Certifying the spin gap of a nine-site piece of the triangular lattice in the attractive Hubbard model

The sites, with one orbital each, lie on a triangular grid:

   1       2
 3   4   5   6
   7   8
         9

The 13 nearest-neighbour bonds are 3–4–5–6, 7–8–9, 1–3, 1–4, 2–5, 2–6, 3–7, 4–7, 4–8 and 5–8. The Hamiltonian is H = −t Σ hᵢⱼ + U Σ nᵢ↑nᵢ↓, where hᵢⱼ = Σσ (c†ᵢσ cⱼσ + h.c.) hops along a bond. Here t = 1 and U = −4, so energies are in units of t.

For nine electrons in this finite lattice model, E(S) is the lowest energy with total spin S. Which spin lies lowest, and by how much?

Bounds are rounded outwards (lower ones down, upper ones up). Gaps and percentages come from the rounded numbers.

The one-electron levels are −3.373, −1.927, −1.037, 0, 0.296, 1, 1.299, 1.698 and 2.043, so nine free electrons leave an open shell, with one in the orbital at 0.296. Site by site, the frontier orbital is (0.10, −0.31, −0.40, 0.36, 0.40, −0.31, −0.35, 0.13, −0.45) at 0.296. The table has the first four of the five possible spins.

S | multiplets | free electrons | E(S) ≤ (numerical eigenvector)
1/2 | 8,820 | −12.38 | −23.735
3/2 | 5,760 | −11.38 | −20.669
5/2 | 1,215 | −9.04 | −15.865
7/2 | 80 | −5.42 | −9.097

The trial states suggest Δ = E(3/2) − E(1/2) ≈ 3.066, but a positive lower bound on Δ needs a lower bound on E(3/2) above −23.735. We minimize ⟨H⟩ over moments for which ⟨A†B⟩ is a positive semidefinite matrix, and verify the dual solution in interval arithmetic. The sector enters as ⟨A†Z⟩ = 0 for Z = Σnᵢ − 9 and the total Sᶻ − S and S⁺, which annihilate a multiplet's top state. Moments are averaged over the symmetry (2↔6). Rung 0 draws A and B from 1, cᵢσ, nᵢ, nᵢ↑nᵢ↓, cᵢ↑cᵢ↓ and the spins Sᵢ, and each later rung adds a family, all together with adjoints, spin-rotated images and i ↔ j.

rung | added | moments | seconds | E(1/2) ≥ | E(3/2) ≥ | Δ ≥ | Δ ≤
0 | – | 398 and 398 | 0.2 | −28.378 | −23.378 | 0.357 | 7.709
1 | nᵢ↓cᵢ↑ on the 9 sites | 570 and 570 | 0.4 | −24.689 | −21.328 | 2.407 | 4.020
2 | c†ⱼ↓cᵢ↑cᵢ↓ on the 13 bonds | 1519 and 1519 | 2.9 | −24.415 | −21.099 | 2.636 | 3.746
3 | nᵢcⱼ↑ on the 13 bonds | 2940 and 2940 | 16 | −24.036 | −20.855 | 2.880 | 3.367
4 | c†ᵢσ cⱼσ′ and cᵢσ cⱼσ′ on the 13 bonds | 4075 and 4075 | 39 | −24.021 | −20.839 | 2.896 | 3.352

Rung 0 is the first to prove Δ > 0, and the last bracket is 15% as wide as the expected gap. For the other spins, rung 0 without the condition on S⁺ gives E(S) ≥ −17.042 for all S ≥ 5/2. So the ground state is a doublet, and these bounds put every other spin at least 2.896 higher. The differences of each rung's two lower bounds, 3.361, 3.316, 3.181 and 3.182 from rung 1 on, are only estimates. At rung 2, a rotation-invariant mixture with only ⟨S²⟩ ≥ 15/4 has 779 moments and gives E(3/2) ≥ −25.167, a loss of 4.068. Keeping Sᶻ = 3/2 but dropping the condition on S⁺ gives −21.099, with no loss at these digits.

Some uncertified moments at rung 4, beside the symmetry-averaged trial states', are:

moment | S = 1/2, optimum | S = 1/2, trial | S = 3/2, optimum | S = 3/2, trial
⟨Sᶻ₁⟩ | 0.048 | 0.026 | 0.171 | 0.173
⟨Sᶻ₂⟩ | 0.043 | 0.054 | 0.226 | 0.249
⟨Sᶻ₃⟩ | 0.063 | 0.056 | 0.150 | 0.144
⟨Sᶻ₄⟩ | 0.058 | 0.056 | 0.119 | 0.110
⟨Sᶻ₅⟩ | 0.073 | 0.083 | 0.140 | 0.135
⟨Sᶻ₇⟩ | 0.072 | 0.068 | 0.191 | 0.198
⟨Sᶻ₈⟩ | 0.066 | 0.067 | 0.121 | 0.108
⟨Sᶻ₉⟩ | 0.034 | 0.038 | 0.156 | 0.133
⟨h₁₃⟩ | 0.932 | 0.999 | 0.893 | 0.913
⟨h₁₄⟩ | 0.756 | 0.759 | 0.824 | 0.869
⟨h₂₅⟩ | 0.834 | 0.862 | 0.820 | 0.849
⟨h₂₆⟩ | 1.171 | 1.241 | 0.751 | 0.655
⟨h₃₄⟩ | 0.704 | 0.653 | 0.689 | 0.673
⟨h₃₇⟩ | 0.863 | 0.844 | 0.910 | 0.977
⟨h₄₅⟩ | 0.730 | 0.694 | 0.729 | 0.676
⟨h₄₇⟩ | 0.658 | 0.672 | 0.607 | 0.610
electrons per orbital at −1.037 | 1.819 | 1.803 | 1.808 | 1.820
electrons per orbital at 0.000 | 1.671 | 1.857 | 1.067 | 1.053
electrons per orbital at 0.296 | 1.069 | 1.016 | 1.047 | 1.032
electrons per orbital at 1.000 | 0.210 | 0.143 | 0.851 | 1.000
electrons per orbital at 1.299 | 0.228 | 0.196 | 0.226 | 0.112

For other values of U the first rungs give these lower bounds on Δ.

U | E(1/2) ≤ | E(3/2) ≤ | difference | rung 1 | rung 2
−8 | −37.726 | −31.633 | 6.093 | 4.862 | 5.293
−2 | −17.606 | −15.706 | 1.900 | 1.649 | 1.734
1 | −10.185 | −9.515 | 0.670 | 0.566 | 0.597
2 | −8.354 | −7.876 | 0.478 | 0.055 | 0.162
4 | −5.715 | −5.338 | 0.377 | −0.743 | −0.577
8 | −3.245 | −2.930 | 0.315 | −1.073 | −0.963
16 | −1.705 | −1.514 | 0.191 | −0.765 | −0.717